Barta and Temple with polynomials for a Coulomb-plus-quadratic potential in a ball

(a) A particle in the unit ball, with ψ = 0 on the boundary, has H = −∇² + V with V = 2r² − 6/r (ħ²/2m = 1). E₀ is its lowest energy. Enclose E₀.
(b) As in (a), with V = 4r² − 6/r.

Bounds are rounded outwards (lower ones down, upper ones up), the second level without V is rounded down, and energy variances are rounded up. Gaps and percentages come from the rounded numbers as printed.

(a) The ground state has no node, so work among radial states. Here ∇²ψ = ψ″ + 2ψ′/r, with weight r².

If ψ > 0 inside, Barta's inequality gives E₀ ≥ inf U, where U = Hψ/ψ.

For ψ = (1 − r)(1 − 2r + 3r²/2) = 1 − 3r + 7r²/2 − 3r³/2, Hψ = −3 − 3r + 11r² − 6r³ + 7r⁴ − 3r⁵, and
  (1 − r)(2 − 4r + 3r²)(U + 35/3) = 52/3 − 76r + 311r²/3 − 47r³ + 14r⁴ − 6r⁵ = (r − 1/2)²[(1 − r)[6(r − 1/6)² + 106/3] + 647/144] + (3481/144)(r − 65/118)² ≥ 0
so E₀ ≥ −35/3 > −11.67.

Without V the second level of this sector is 4π² > 39. As for hydrogen, −(1/2)∇² − 6/r ≥ −3²/(1/2) = −18, which leaves 1/2 of the kinetic energy. As
  V + 6/r = 2r² ≥ 0
H's second level is E₁ ≥ 39/2 − 18 > 1 = ρ. If E₁ ≥ ρ, then (H − E₀)(H − ρ) ≥ 0, so a state of mean energy η < ρ and variance σ² gives Temple's bounds η − σ²/(ρ − η) ≤ E₀ ≤ η.

For ψ = 1 − 8r/3 + 5r²/2 − 5r³/6, (H + 7)ψ = −2/(3r) + 8 − 71r/3 + 49r²/2 − 67r³/6 + 5r⁴ − 5r⁵/3. Averaging over the normalized measure, ⟨rⁿ⟩ = 3/(n + 3). Then
  ‖ψ‖² = ⟨1 − 16r/3 + 109r²/9 − 15r³ + 385r⁴/36 − 25r⁵/6 + 25r⁶/36⟩ = 1 − 4 + 109/15 − 15/2 + 55/12 − 25/16 + 25/108 = 41/2160
  (ψ, (H + 7)ψ) = ⟨−2/(3r) + 88/9 − 140r/3 + 649r²/6 − 427r³/3 + 463r⁴/4 − 190r⁵/3 + 105r⁶/4 − 25r⁷/3 + 25r⁸/18⟩ = −1 + 88/9 − 35 + 649/10 − 427/6 + 1389/28 − 95/4 + 35/4 − 5/2 + 25/66 = −41/13860
  ‖(H + 7)ψ‖² = ⟨4/(9r²) − 32/(3r) + 860/9 − 1234r/3 + 967r² − 1345r³ + 43597r⁴/36 − 1621r⁵/2 + 5383r⁶/12 − 580r⁷/3 + 560r⁸/9 − 50r⁹/3 + 25r¹⁰/9⟩ = 4/3 − 16 + 860/9 − 617/2 + 2901/5 − 1345/2 + 43597/84 − 4863/16 + 5383/36 − 58 + 560/33 − 25/6 + 25/39 = 10821/80080
so η = −7 + (−41/13860)/(41/2160) = −551/77 and σ² = (10821/80080)/(41/2160) − (12/77)² < 7.1. Thus E₀ ≥ −551/77 − 7.1/(1 + 551/77) > −8.03.

So −8.03 ≤ E₀ ≤ −7.15, a gap of 6.2% of the kinetic energy (14.1). Numerically (uncertified) E₀ ≈ −7.274. On the same scale the lower bounds −11.67 and −8.03 miss it by 31% and 5.4%, and the upper by 0.88%.

(b) For ψ = (1 − r)(1 − 2r + 3r²/2) = 1 − 3r + 7r²/2 − 3r³/2, Hψ = −3 − 3r + 13r² − 12r³ + 14r⁴ − 6r⁵, and
  (1 − r)(2 − 4r + 3r²)(U + 56/5) = 82/5 − 366r/5 + 522r²/5 − 288r³/5 + 28r⁴ − 12r⁵ = (r − 1/2)²[(1 − r)[12(r − 1/6)² + 514/15] + 2039/120] + (245/24)(r − 41/70)² ≥ 0
so E₀ ≥ −56/5 = −11.2.

As for hydrogen, −(1/2)∇² − 6/r ≥ −3²/(1/2) = −18, which leaves 1/2 of the kinetic energy. As
  V + 6/r = 4r² ≥ 0
H's second level is E₁ ≥ 39/2 − 18 > 1 = ρ.

For ψ = 1 − 5r/2 + 13r²/6 − 2r³/3, (H + 7)ψ = −1/r + 9 − 45r/2 + 139r²/6 − 44r³/3 + 26r⁴/3 − 8r⁵/3. Averaging over the normalized measure, ⟨rⁿ⟩ = 3/(n + 3). Then
  ‖ψ‖² = ⟨1 − 5r + 127r²/12 − 73r³/6 + 289r⁴/36 − 26r⁵/9 + 4r⁶/9⟩ = 1 − 15/4 + 127/20 − 73/12 + 289/84 − 13/12 + 4/27 = 83/3780
  (ψ, (H + 7)ψ) = ⟨−1/r + 23/2 − 283r/6 + 1195r²/12 − 382r³/3 + 3979r⁴/36 − 644r⁵/9 + 317r⁶/9 − 104r⁷/9 + 16r⁸/9⟩ = −3/2 + 23/2 − 283/8 + 239/4 − 191/3 + 3979/84 − 161/6 + 317/27 − 52/15 + 16/33 = 247/83160
  ‖(H + 7)ψ‖² = ⟨1/r² − 18/r + 126 − 1354r/3 + 11431r²/12 − 7943r³/6 + 48889r⁴/36 − 10058r⁵/9 + 2210r⁶/3 − 3400r⁷/9 + 460r⁸/3 − 416r⁹/9 + 64r¹⁰/9⟩ = 3 − 27 + 126 − 677/2 + 11431/20 − 7943/12 + 48889/84 − 5029/12 + 2210/9 − 340/3 + 460/11 − 104/9 + 64/39 = 5639/30030
so η = −7 + (247/83160)/(83/3780) = −12535/1826 and σ² = (5639/30030)/(83/3780) − (247/1826)² < 8.54. Thus E₀ ≥ −12535/1826 − 8.54/(1 + 12535/1826) > −7.96.

So −7.96 ≤ E₀ ≤ −6.86, a gap of 7.6% of the kinetic energy (14.4). Numerically (uncertified) E₀ ≈ −6.923. On the same scale the lower bounds −11.20 and −7.96 miss it by 30% and 7.2%, and the upper by 0.44%.